Thermal correlation of the spin-½ XXZ model on the diamond chain at T = 12

The infinite diamond chain has sites A, B and C in each cell (x). The bonds are A–B, A–B(−1), A–C, A–C(−1) and their translates, where a bare letter means cell 0. Each site has Pauli matrices X, Y, Z, and H is the sum of XᵢXⱼ + YᵢYⱼ − 2 ZᵢZⱼ over bonds. Bound ⟨Z₁Z₂⟩, where spin 1 is on A and spin 2 is on B, in any equilibrium state at temperature T = 12 that has all of H's symmetries.

Bounds are rounded outwards (lower ones down, upper ones up), unless marked "about". Gaps come from the printed numbers.

In equilibrium no local operator a can lower the free energy, which gives the energy–entropy balance ⟨a†[H,a]⟩/T ≥ ⟨a†a⟩ ln(⟨a†a⟩/⟨aa†⟩). The right side is convex, and so at least its tangent (1 + t)⟨a†a⟩ − c⟨aa†⟩ whenever c ≥ eᵗ.

Number the nearby sites 3 = B(−1), 4 = C, 5 = C(−1), 6 = A(1). Then [H, X₁] = −2iZ₁Y₂ − 4iY₁Z₂ − 2iZ₁Y₃ − 4iY₁Z₃ − 2iZ₁Y₄ − 4iY₁Z₄ − 2iZ₁Y₅ − 4iY₁Z₅ and [H, Z₁] = −2iY₁X₂ + 2iX₁Y₂ − 2iY₁X₃ + 2iX₁Y₃ − 2iY₁X₄ + 2iX₁Y₄ − 2iY₁X₅ + 2iX₁Y₅, and so on. Symmetry, with complex conjugation, reduces the averages needed below to m₁ = ⟨Z₁Z₂⟩, m₂ = ⟨X₁X₂⟩, m₃ = ⟨Z₁Z₆⟩, m₄ = ⟨Z₂Z₃⟩, m₅ = ⟨Z₂Z₄⟩, m₆ = ⟨Z₂Z₅⟩, m₇ = ⟨X₁X₆⟩, m₈ = ⟨X₂X₃⟩, m₉ = ⟨X₂X₄⟩ and m₁₀ = ⟨X₂X₅⟩. Each inequality is scaled to whole numbers.

For a lower bound:
a = X₁X₂ − Y₁Y₂ has ⟨a†a⟩ = 2 + 2m₁, ⟨aa†⟩ = 2 + 2m₁ and ⟨a†[H,a]⟩ = 32m₁ − 16m₂ + 8m₃ + 8m₄ + 8m₅ + 8m₆, and with t = 0, c = 1 gives 4m₁ − 2m₂ + m₃ + m₄ + m₅ + m₆ ≥ 0.
a = X₂ − X₁ − iY₁Z₂ has ⟨a†a⟩ = 3 − 2m₁ − 4m₂, ⟨aa†⟩ = 3 + 2m₁ and ⟨a†[H,a]⟩ = −4 + 36m₁ − 12m₂ − 8m₄ − 8m₅ − 8m₆ + 4m₇, and with t = 1/8, c = 17/15 gives −37 + 902m₁ + 420m₂ − 80m₄ − 80m₅ − 80m₆ + 40m₇ ≥ 0.
a = X₂ − X₁ + iZ₁Y₂ has ⟨a†a⟩ = 3 − 2m₁ − 4m₂, ⟨aa†⟩ = 3 + 2m₁ and ⟨a†[H,a]⟩ = −4 + 28m₁ − 16m₂ − 8m₃ + 4m₈ + 4m₉ + 4m₁₀, and with t = 1/8, c = 17/15 gives −37 + 822m₁ + 380m₂ − 80m₃ + 40m₈ + 40m₉ + 40m₁₀ ≥ 0.
a = X₂ + X₁ + iY₁Z₂ + iZ₁Y₂ has ⟨a†a⟩ = 4 − 4m₁ + 8m₂, ⟨aa†⟩ = 4 + 4m₁ and ⟨a†[H,a]⟩ = −24 + 56m₁ − 80m₂ − 8m₃ − 8m₄ − 8m₅ − 8m₆ − 8m₇ − 8m₈ − 8m₉ − 8m₁₀, and with t = −1/4, c = 11/14 gives −39 + 227m₁ − 266m₂ − 14m₃ − 14m₄ − 14m₅ − 14m₆ − 14m₇ − 14m₈ − 14m₉ − 14m₁₀ ≥ 0.
Added with weights 432, 4, 4, 9, these make −647 + 10667m₁ − 58m₂ − 14m₃ − 14m₄ − 14m₅ − 14m₆ + 34m₇ + 34m₈ + 34m₉ + 34m₁₀ ≥ 0. As no m exceeds 1 in size, m₁ ≥ 397/10667, about 0.037.

For an upper bound:
a = X₁X₂ + Y₁Y₂ has ⟨a†a⟩ = 2 − 2m₁, ⟨aa†⟩ = 2 − 2m₁ and ⟨a†[H,a]⟩ = 32m₁ − 16m₂ − 8m₃ − 8m₄ − 8m₅ − 8m₆, and with t = 0, c = 1 gives 4m₁ − 2m₂ − m₃ − m₄ − m₅ − m₆ ≥ 0.
a = X₂ − X₁ + iY₁Z₂ − iZ₁Y₂ has ⟨a†a⟩ = 4 + 4m₁, ⟨aa†⟩ = 4 − 4m₁ − 8m₂ and ⟨a†[H,a]⟩ = 8 + 40m₁ − 32m₂ + 8m₃ + 8m₄ + 8m₅ + 8m₆, and with t = 1/2, c = 5/3 gives 2 − 14m₁ − 24m₂ + m₃ + m₄ + m₅ + m₆ ≥ 0.
a = X₂ + X₁ − iY₁Z₂ − iZ₁Y₂ has ⟨a†a⟩ = 4 + 4m₁, ⟨aa†⟩ = 4 − 4m₁ + 8m₂ and ⟨a†[H,a]⟩ = 24 + 56m₁ − 32m₂ + 8m₃ + 8m₄ + 8m₅ + 8m₆, and with t = 1, c = 11/4 gives 15 − 43m₁ + 58m₂ + 2m₃ + 2m₄ + 2m₅ + 2m₆ ≥ 0.
Added with weights 41, 21, 10, these make 192 − 560m₁ − 6m₂ ≥ 0. As no m exceeds 1 in size, m₁ ≤ 99/280, about 0.354.

Imposing this for every a on k connected sites, at 12 equally spaced t up to ±1.1, with stationarity and positive density matrices on k + 1 sites, is a semidefinite program. Gaps are relative to a 14-site cluster's uncertified 0.16.
k | shapes of k sites | unknown averages | m₁ ≥ | m₁ ≤ | gap | time
1 | 2 | 2 | −0.339 | 1.000 | 837% | 0.2 s
2 | 1 | 10 | 0.062 | 0.333 | 169% | 0.2 s
3 | 4 | 52 | 0.114 | 0.213 | 62% | 2 s

At k = 3, the range is [−0.936, 1.000] without the balance inequalities, [0.114, 0.430] with only the negative t, [0.097, 0.213] with only the positive t, and [0.109, 0.217] with four t up to ±0.9. Leaving out stationarity changes neither end by as much as 0.001. At other temperatures, with the t spaced to suit, it is [0.038, 0.044] at T = 48, [0.070, 0.094] at T = 24, [0.146, 0.496] at T = 6 and [0.141, 0.833] at T = 3.